Spin-polarized electrons in the n = 2 Landau level at ν = 4/5 with Rytova–Keldysh repulsion: bounds in the thermodynamic limit

Spin-polarized electrons are restricted to the n = 2 Landau level of the infinite plane, at filling ν = 4/5. In units of the magnetic length ℓ and e²/ℓ, the potential's Fourier transform is 2πf(q)/q with f = 1/(1 + q), the level's form factor is F(q) exp(−q²/4) with F = 1 − q² + (1/8) q⁴, and a uniform background cancels the q = 0 term. Bound e, the least energy per particle of a translation-invariant state.

Bounds are rounded outwards (lower ones down, upper ones up). Gaps come from the printed numbers.

A full level has the exchange energy −X, with X = ½∫ f F² exp(−q²/2) dq ≈ 0.241121 (rounded up), and uniform Hartree–Fock has e₀ = −νX ≈ −0.19290. Fourier components b_G of the local filling add Σ b_G² U(G)/(2ν), where U is the direct minus the exchange potential. These periodic states (the crystals are triangular), averaged over translations, bound e from above. Each shows its first shells with |b_G| > 0.002, with U at the unrounded G, and r collects the other shells and the rounding.
Stripes of wave number 1, G ≈ 1.00, 2.00, 3.00: e₀ + (5/8)·[2·0.187²·(−0.389) + 2·0.151²·(−0.326) + 2·0.101²·(−0.302) + r] ≤ −0.224, with r ≈ −0.003.
Hole crystal, G ≈ 1.20, 2.09, 2.41: e₀ + (5/8)·[6·0.139²·(−0.375) + 6·0.067²·(−0.326) + 6·0.047²·(−0.323) + r] ≤ −0.22899, with r ≈ −0.001213.
Two-hole bubbles, G ≈ 0.85, 1.48, 1.70: e₀ + (5/8)·[6·0.137²·(−0.356) + 6·0.053²·(−0.340) + 6·0.027²·(−0.326) + r] ≤ −0.22724, with r ≈ −0.0077.
Three-hole bubbles, G ≈ 0.70, 1.20, 1.39: e₀ + (5/8)·[6·0.136²·(−0.225) + 6·0.050²·(−0.375) + 6·0.023²·(−0.349) + r] ≤ −0.218, with r ≈ −0.009.

The pair projector on relative angular momentum m has the Fourier transform 4π L_m(q²) exp(−q²/2), with Laguerre's L_m. A positive-definite interaction costs at least its Hartree energy less its self-energy, which for that projector is ν − (−1)^m per particle. Pairs with even m don't occur, so their energies can be changed freely, and the others can be lowered. So add any pair energies w_m with w_m ≤ 0 for odd m and P(q) = f F² + 2q Σ w_m L_m(q²) ≥ 0 for q ≥ 0. As hole pairs can't be negative, the number of pairs per particle at each odd m is also at least 2(2ν − 1)/ν = 3/2. Then e ≥ −X − (1/5) Σ_even w_m + (3/10) Σ_odd w_m.
With w₀, …, w₆ = −0.026, 0, −0.012, −0.009, −0.018, −0.006, 0, Σ w_m L_m(x) = −0.071 + 0.153 x − 0.207 x²/2! + 0.141 x³/3! − 0.048 x⁴/4! + 0.006 x⁵/5!, at x = q². An exact root count shows P ≥ 0, with local minima of 0.00050 at q ≈ 1.10, 0.013 at q ≈ 2.27 and 0.040 at q ≈ 3.59. So e ≥ −0.241121 + (−1/5)·(−0.056) + (3/10)·(−0.015) ≥ −0.23443.
With w₀, …, w₈ = −0.0319, 0, −0.0146, −0.0117, −0.0217, −0.0088, −0.0029, −0.0008, 0.0001, Σ w_m L_m(x) = −0.0923 + 0.2173 x − 0.3254 x²/2! + 0.2669 x³/3! − 0.1302 x⁴/4! + 0.0374 x⁵/5! − 0.0057 x⁶/6! + 0.0001 x⁸/8!, at x = q². An exact root count shows P ≥ 0, with local minima of 0.00045 at q ≈ 1.14, 0.0015 at q ≈ 2.17 and 0.045 at q ≈ 3.20. So e ≥ −0.241121 + (−1/5)·(−0.071) + (3/10)·(−0.0213) ≥ −0.23332.

The table gives the best such bound, with w_m to six places, as more m are used, so its rows are separate certificates that can beat the more coarsely rounded working above. It also describes the dual optimum (uncertified): the rings where P = 0, which carry all its structure factor, and its pairs per particle in each channel, which would be 8/5 without correlations.
m ≤ | e ≥ | gap | first rings, q | pairs, m = 1, 3, … | time
0 | −0.24113 | 34% | – | – | 40 ms
2 | −0.24113 | 34% | – | – | 0.1 s
4 | −0.24113 | 34% | – | – | 0.1 s
6 | −0.23423 | 15% | 1.09, 2.30, 3.65 | 1.56, 1.50, 1.50 | 0.1 s
8 | −0.23314 | 11% | 1.14, 2.18, 3.27 | 1.52, 1.50, 1.50, 1.50 | 0.3 s
12 | −0.23307 | 11% | 1.16, 2.18, 3.19 | 1.52, 1.50, 1.50, 1.50 | 0.5 s
20 | −0.23303 | 11% | 1.17, 2.14, 2.74 | 1.51, 1.50, 1.50, 1.50 | 0.8 s
32 | −0.23302 | 11% | 1.17, 2.10, 2.43 | 1.51, 1.50, 1.50, 1.50 | 1 s
So −0.23302 ≤ e ≤ −0.22899, with the lower bound from the row m ≤ 32, whose own certificate isn't printed. Gaps are shares of e₀ − (−0.22899) = 0.03609, and include the trial state's error.

Other fillings, with m ≤ 20:
ν | e ≥ | e ≤ | best state tried
1/6 | −0.20494 | −0.19224 | electron crystal
1/4 | −0.21366 | −0.19740 | two-electron bubbles
1/3 | −0.22051 | −0.20335 | two-electron bubbles
2/5 | −0.22517 | −0.20599 | three-electron bubbles
1/2 | −0.22870 | −0.21015 | three-electron bubbles